Weighted clusters for the spin-1/2 Heisenberg model in a field on the J₁–J₂–J₃ square lattice, J = (1, 0.5, 1), h = 2.5

Spins 1/2 sit on the infinite J₁–J₂–J₃ square lattice. Its 2D cell has one site (A), and A(1,0) is A shifted by (1,0) cells. Each cell's six bonds form three symmetry classes:
class 1, J₁ = 1: A–A(1,0), A–A(0,1) (first neighbours, making a connected net)
class 2, J₂ = 0.5: A–A(1,1), A–A(1,−1) (second neighbours, making separate nets)
class 3, J₃ = 1: A–A(2,0), A–A(0,2) (third neighbours, making separate nets)
H = Σ J Sᵢ·Sⱼ − h Σ Sᶻᵢ counts each bond once, with h = 2.5 and ħ = 1. Bound the ground-state energy per site, e.

Bounds are rounded outwards (lower ones down, upper ones up). Unless stated otherwise, gaps and percentages come from the printed numbers.

Let c₁, c₂, c₃ be the means of ⟨S·S⟩ over each class and m that of ⟨Sᶻ⟩ over the sites. Then e = 2c₁ + c₂ + 2c₃ − 2.5 m. Let each bond take the field 0.25 |J| from each end. One bond splits by its total Sᶻ, with levels −0.75, 0.25, 0, 0.5 in classes 1 and 3; −0.375, 0.125, 0, 0.25 in class 2. Term by term, e ≥ −4 × 0.75 − 2 × 0.375 = −3.7500.

Any state bounds e from above. These repeat a unit along the given cell vectors, perhaps with commuting or disjoint gates on top, so that interval arithmetic can evaluate them on the infinite lattice.
optimized unit | repeated by | e ≤
seven unentangled spins | (3,−4) (1,1) | −0.7664
seven spins with 42 commuting gates exp(−iθSᶻSᶻ), one a bond, in local axes | (3,−4) (1,1) | −0.8745
one 16-site cluster | (4,0) (0,4) | −0.8273
one 16-site cluster joined by four 4-site gates | (4,0) (0,4) | −0.8751

For Anderson's cluster bound, spread one cell's total couplings, 2 for c₁, 1 for c₂, 2 for c₃ and −2.5 for m, over the matching terms in a cluster, to make an operator W. Averaged over its symmetry copies, ⟨W⟩ = e in the ground state, so e ≥ λ for its lowest eigenvalue λ. The weights can be tuned, and other terms added with weights that cancel over equivalent places, since neither changes that average. These are six of 50 clusters tried with tuned weights, each the best trade-off of bound and simplicity in its size range, except V, picked as a weaker contrast:
I, a triangle with three of its 18 neighbours: A, A(1,0), A(0,−1), A(1,−1), A(1,1), A(−1,−1)
II, a tetrahedron with four of its 20 neighbours: A, A(1,0), A(−1,0), A(0,−1), A(1,−1), A(−1,−1), A(1,1), A(−1,1)
III, A with nine of its twelve neighbours: A, A(−1,0), A(1,0), A(0,1), A(0,−1), A(−1,1), A(−1,−1), A(−2,0), A(1,1), A(1,−1)
IV, a class-3 bond with ten of its 19 neighbours: A, A(2,0), A(1,1), A(1,−1), A(0,1), A(0,−1), A(2,1), A(2,−1), A(−1,1), A(−1,−1), A(3,1), A(3,−1)
V, a tetrahedron with eight of its 21 neighbours: A, A(2,0), A(1,1), A(1,−1), A(0,1), A(0,−1), A(2,1), A(2,−1), A(−1,0), A(3,0), A(1,2), A(1,−2)
VI, a tetrahedron with ten of its 20 neighbours: A, A(1,0), A(−1,0), A(0,−1), A(0,1), A(0,−2), A(1,−1), A(−1,−1), A(1,1), A(−1,1), A(2,0), A(−2,0), A(2,−1), A(−2,−1)

The table has certified lower bounds on e, with the number of free weights in brackets. The gap is from a row's best bound to the best trial state's energy, relative to that energy's magnitude, 0.8751.
cluster | sites | bonds by class | equal weights | tuned weights | added pair terms | added three-site terms | gap | seconds
I | 6 | 6+4+2 | −1.6979 | −1.2954 (7) | −1.2915 (15) | −1.2738 (32) | 46% | 0.3
II | 8 | 9+6+5 | −1.3913 | −1.1931 (13) | −1.1788 (35) | −1.1554 (120) | 32% | 2
III | 10 | 13+10+7 | −1.2653 | −1.1468 (22) | −1.1421 (62) | −1.1304 (258) | 29% | 17
IV | 12 | 12+8+12 | −1.1718 | −1.0980 (11) | −1.0915 (33) | −1.0708 (137) | 22% | 18
V | 12 | 12+12+6 | −1.6515 | −1.1851 (5) | −1.1703 (15) | −1.1540 (57) | 32% | 9
VI | 14 | 19+16+11 | −1.3411 | −1.0778 (32) | −1.0718 (114) | not run | 22% | 50
On IV, tuned weights close 25% of the gap from −1.1718, added pair terms 2.2% and added three-site terms 7.0%. The 10 sites of III beat the 12 of V by 0.0236.

Number the sites of IV from 1 to 12. Each row's terms share its weight evenly.
for | terms | equal weight | mean in a ground state of that W | tuned weight
c₁ | 1–5, 1–6, 2–7, 2–8 | 2/3 | −0.116 | 0.402
c₁ | 3–5, 3–7, 4–6, 4–8 | 2/3 | −0.053 | 1.075
c₁ | 5–9, 6–10, 7–11, 8–12 | 2/3 | −0.248 | 0.523
c₂ | 1–3, 1–4, 2–3, 2–4 | 0.5 | −0.003 | 0.725
c₂ | 1–9, 1–10, 2–11, 2–12 | 0.5 | −0.051 | 0.275
c₃ | 1–2 | 1/6 | −0.594 | 0.034
c₃ | 3–4 | 1/6 | −0.545 | 0.354
c₃ | 3–9, 3–11, 4–10, 4–12 | 2/3 | −0.211 | 0.92
c₃ | 5–6, 7–8 | 1/3 | −0.289 | 0.259
c₃ | 5–7, 6–8 | 1/3 | −0.276 | 0.302
c₃ | 9–10, 11–12 | 1/3 | −0.419 | 0.131
m | 1, 2 | −5/12 | 0.031 | −0.232
m | 3, 4 | −5/12 | 0.017 | −0.922
m | 5, 6, 7, 8 | −5/6 | 0.129 | −0.812
m | 9, 10, 11, 12 | −5/6 | 0.097 | −0.534
Equal weights let c₃ be −0.594 on 1–2 but −0.211 on the equivalent 3–9. Tuning gives these two terms the weights 0.034 and 0.23, and both means become −0.299 in a mixture of the tuned W's lowest states. For total Sᶻ = 0, 1, 2, 3, 4, W's lowest levels are −1.0765, −1.0981, −1.0983, −1.0656, −0.9513, and no other sector goes below the least of them. With these rounded weights, interval Cholesky factorization proves W ≥ −1.0983, so e ≥ −1.0983. The table's −1.0980 comes from a separate certificate, with the weights tuned to seven decimals.

That optimum still tells apart operators that the lattice makes equivalent. Added terms equalize the sets (a), (b) and (c) in turn, each the best of up to four tried, using five of the 22 further free weights.
set | added terms | mean just before its turn | weight
(a) | Sᶻ₁Sᶻ₇, Sᶻ₁Sᶻ₈, Sᶻ₂Sᶻ₅, Sᶻ₂Sᶻ₆ | 0.030 | 0.006
(a) | Sᶻ₃Sᶻ₈, Sᶻ₄Sᶻ₇, Sᶻ₄Sᶻ₅, Sᶻ₃Sᶻ₆ | 0.037 | 0.192
(a) | Sᶻ₇Sᶻ₁₂, Sᶻ₈Sᶻ₁₁, Sᶻ₆Sᶻ₉, Sᶻ₅Sᶻ₁₀ | 0.016 | −0.198
(b) | Sᶻ₁Sᶻ₅, Sᶻ₂Sᶻ₇, Sᶻ₁Sᶻ₆, Sᶻ₂Sᶻ₈ | −0.036 | −0.052
(b) | Sᶻ₃Sᶻ₇, Sᶻ₄Sᶻ₈, Sᶻ₃Sᶻ₅, Sᶻ₄Sᶻ₆ | −0.023 | 0.296
(b) | Sᶻ₇Sᶻ₁₁, Sᶻ₈Sᶻ₁₂, Sᶻ₅Sᶻ₉, Sᶻ₆Sᶻ₁₀ | −0.041 | −0.244
(c) | Sᶻ₁Sᶻ₃, Sᶻ₁Sᶻ₄, Sᶻ₂Sᶻ₃, Sᶻ₂Sᶻ₄ | −0.001 | 0.092
(c) | Sᶻ₂Sᶻ₁₁, Sᶻ₂Sᶻ₁₂, Sᶻ₁Sᶻ₉, Sᶻ₁Sᶻ₁₀ | −0.014 | −0.092
The 15 earlier weights are now 0.419, 1, 0.581, 0.723, 0.277, 0.039, 0.378, 0.934, 0.254, 0.287, 0.108, −0.243, −1.007, −0.804, −0.446. With this rounding, W ≥ −1.0943, so e ≥ −1.0943, a gain of 0.004. With unrounded weights, the three steps bring 21%, 65% and 14% of the gain. The table's −1.0915 comes from a separate certificate, with all 33 free weights tuned to seven decimals.

The best lower bound is the table's entry for IV with added three-site terms, whose certificate isn't printed. So −1.0708 ≤ e ≤ −0.8751, which is 0.1087 to 0.3044 below the unentangled state's −0.7664. Diagonalizing 16 sites with periods (3,2) (2,−4) gives an uncertified −0.8085, which the upper bound rules out for the infinite lattice.
uncertified mean | optimum of cluster IV | best trial state | difference × coefficient in e
c₁ | −0.0859 | −0.0152 | 0.1414
c₂ | −0.0260 | 0.0207 | 0.0467
c₃ | −0.2853 | −0.2518 | 0.0670
m | 0.1209 | 0.1448 | −0.0598
The last column adds up to 0.1953, which differs from cluster IV's gap of 0.1957 owing to rounding.

Retuning cluster IV, without added terms, at other values of h gives these bounds, beside its uncertified means:
h | e ≥ | c₁ | c₂ | c₃ | m
1 | −0.9847 | −0.12 | −0.03 | −0.34 | 0.03
1.5 | −1.0090 | −0.11 | −0.04 | −0.32 | 0.07
2 | −1.0492 | −0.11 | −0.03 | −0.31 | 0.09
3 | −1.1650 | −0.08 | −0.01 | −0.26 | 0.16
3.5 | −1.2483 | −0.07 | −0.01 | −0.25 | 0.17
4.5 | −1.4622 | −0.02 | 0.03 | −0.17 | 0.24
Used as a trial state at another h, the original ground state has energy e + (−m)(h − 2.5), which can't be below that row's bound. Since e ≤ −0.8751, h = 4.5 gives m ≤ (−1.4622 + 0.8751)/(−2) ≤ 0.294 and h = 1 gives m ≥ (−0.9847 + 0.8751)/1.5 ≥ −0.074.